Second-order bounds on the electron repulsion of thioketene

Thioketene, H₂CCS, is planar (yz), with C–C′–S in that order along the twofold axis z. It has C–H = 1.09 Å, C–C′ = 1.31 Å, C′–S = 1.56 Å and ∠HCC′ = 121°. Ĥ is the Coulomb Hamiltonian of 16 electrons (14 more are frozen) in 11 orbitals: 6a₁² 7a₁² 8a₁² 2b₂² 9a₁² 2b₁² 3b₂² 3b₁² of Hartree–Fock (RHF) in cc-pVDZ, and the lowest 3 of the 6 virtual combinations closest to the STO-3G space. Its rounded integrals define a finite-basis problem, not the continuum one. Energies are in Eh, with totals counted from E(RHF) = −474.381 Eh. The Fock levels are 6a₁ −1.111 (42% on C′), 7a₁ −0.990 (33% on C′), 8a₁ −0.711 (44% on C), 2b₂ −0.623 (49% on C), 9a₁ −0.585 (65% on S), 2b₁ −0.499 (46% on C′), 3b₂ −0.423 (65% on S), 3b₁ −0.326 (56% on S), 4b₂ 0.145 (58% on C′), 4b₁ 0.273 (49% on C′) and 10a₁ 0.463 (46% on S). Percentages are uncertified weights of orbitals on sets of like atoms and, below, of vectors in excitations i → a of the RHF determinant (only the largest are listed).

ψ is the lowest of 2377 ¹A₁ states (in C₂v), and A is the electron repulsion, Σ1/r_ij over pairs of the 16 active electrons (in Eh). Operators are projected on these states. Enclose ⟨A⟩ in ψ with a width quadratic in the error of the trial states φ: configuration interaction truncated by excitation rank. A sharp floor under the second level may be used. Bounds are rounded outwards. Widths are taken from the printed bounds; other table entries, intermediate steps and diagnostics use unrounded values.

As exceptions, shares of the width and ratios quoted in the text come from the printed numbers. The bound s on the sine of φ's angle to ψ is rounded up.

On the ¹A₁ states, verified factorizations give A₋ = 36.8 ≤ A ≤ A₊ = 48. The second ¹A₁ level (58% 3b₂ → 4b₂), rounded down, is β = 0.212. A verified Cholesky factorization of Ĥ − β plus a rank-one term proves that only ψ lies below it (this step needs the whole matrix, and is not timed below). Let E and a be the means in φ, r = (Ĥ − E)φ, σ = ‖r‖ and f = (A − a)φ. By Temple and Eckart, the sine of φ's angle to ψ is at most s = σ/√(σ² + (β − E)²).

For x ⊥ φ, subtracting [Ĥ, |x⟩⟨φ| − |φ⟩⟨x|] from A leaves ⟨A⟩ unchanged since ψ is an eigenstate (the hypervirial theorem). In φ, the mean becomes a′ = a − 2⟨r, x⟩ and the spread ρ = ‖f − Kx‖, where K is Ĥ − E projected off φ. Splitting ψ along and across φ then puts ⟨A⟩ between a′ ∓ 2sρ + s²(A∓ − a′ ∓ 2σ‖x‖), and solving Kx ≈ f removes the term linear in s.

CISDTQ has E = −0.0871 and σ = 0.02193, so s = 0.02193/√(0.02193² + 0.2991²) ≈ 0.0732. It has a = 38.5402, ‖f‖ = 0.8935 and ⟨r, f⟩ = 0.000772. On f, K has mean 0.81934 and root mean square 0.87691, so the best multiple is x = (0.81934/0.87691²) f = 1.07 f, with ρ = 0.8935×√(1 − (0.81934/0.87691)²) ≈ 0.318. With x minimizing ρ among m vectors f, Kf, …:
m | ms | ρ | ‖x‖ | a′ | 2sρ | lower | upper
0 | – | 0.894 | 0 | 38.5402 | 0.131 | 38.40 | 38.73
1 | 30 | 0.318 | 0.952 | 38.5385 | 0.0466 | 38.48 | 38.64
2 | 66 | 0.202 | 1.09 | 38.5398 | 0.0295 | 38.50 | 38.63
4 | 110 | 0.0857 | 1.23 | 38.5395 | 0.0125 | 38.517 | 38.603
8 | 180 | 0.0128 | 1.29 | 38.5396 | 0.00188 | 38.528 | 38.593
16 | 270 | 0.000509 | 1.29 | 38.5396 | 7.44×10⁻⁵ | 38.529 | 38.591
32 | 460 | 1.43×10⁻⁷ | 1.29 | 38.5396 | 2.09×10⁻⁸ | 38.529 | 38.591

At m = 8 the bounds are 38.5396 − 0.00188 − 0.00535×(1.74 + 0.057) and 38.5396 + 0.00188 + 0.00535×(9.46 + 0.057). The two terms in ρ are then 5.8% of the width, against 79% at m = 0. The last x is 43% 2b₂ → 4b₂, 16% 3b₂ → 4b₂ and 12% 2b₁ → 4b₁, and its largest contributions to a′ − a are −0.00011 (9a₁ 2b₁² 3b₂² → 4b₂² 4b₁² 10a₁), 0.00010 (9a₁ 2b₁ 3b₂² 3b₁ → 4b₂² 4b₁² 10a₁) and −8.4×10⁻⁵ (9a₁ 3b₂² 3b₁² → 4b₂² 4b₁² 10a₁).

Diagonalization gives 38.540, from which these errors are counted. Each row uses the first m within 15% of its best width (before clipping to A's range), and the last column divides its width by 0.0476, the distance from RHF's 38.5873 to the uncertified true 38.5397 (A₋ or A₊ marks a bound no better than that):
φ | dimension | σ | s | error of a | of the last a′ | width at m = 0 | m used | lower | upper | relative width
RHF | 1 | 0.336 | 0.846 | 0.048 | −0.049 | 11 | 1 | A₋ | 47 | 210
CISD | 97 | 0.115 | 0.366 | 0.014 | −0.0047 | 2.9 | 4 | 38.1 | 40.0 | 40
CISDT | 449 | 0.0874 | 0.284 | 0.00088 | −0.0021 | 2.1 | 4 | 38.3 | 39.4 | 23
CISDTQ | 1281 | 0.0219 | 0.0732 | 0.00050 | −0.00012 | 0.33 | 8 | 38.528 | 38.593 | 1.4
CISDTQ5 | 2049 | 0.00917 | 0.0307 | 3.4×10⁻⁵ | −1.4×10⁻⁵ | 0.13 | 8 | 38.537 | 38.550 | 0.27

From CISD to CISDTQ5, s falls 12-fold, the plain width 22-fold and the corrected one 150-fold. The RHF value, 38.5873, is first excluded by CISDTQ5, and that proves that correlation in this space lowers ⟨A⟩ by 0.037 to 0.051 Eh.

Changing C′–S from 1.56 Å, with new orbitals, CISDTQ5 gives:
C′–S | RHF | range | s | m | ρ | a′ | lower | upper
1.40 Å | 39.677 | [37.2, 48.5] | 0.016 | 16 | 0.00016 | 39.6311 | 39.6305 | 39.6333
1.80 Å | 37.192 | [35.6, 47] | 0.057 | 8 | 0.018 | 37.152 | 37.145 | 37.186
2.10 Å | 35.792 | [34.2, 45.9] | 0.085 | 8 | 0.036 | 35.770 | 35.751 | 35.849
2.50 Å | 34.406 | [32.8, 44.6] | 0.12 | 8 | 0.042 | 34.37 | 34.33 | 34.51

So ⟨A⟩ falls at each step from 1.40 Å to 2.50 Å.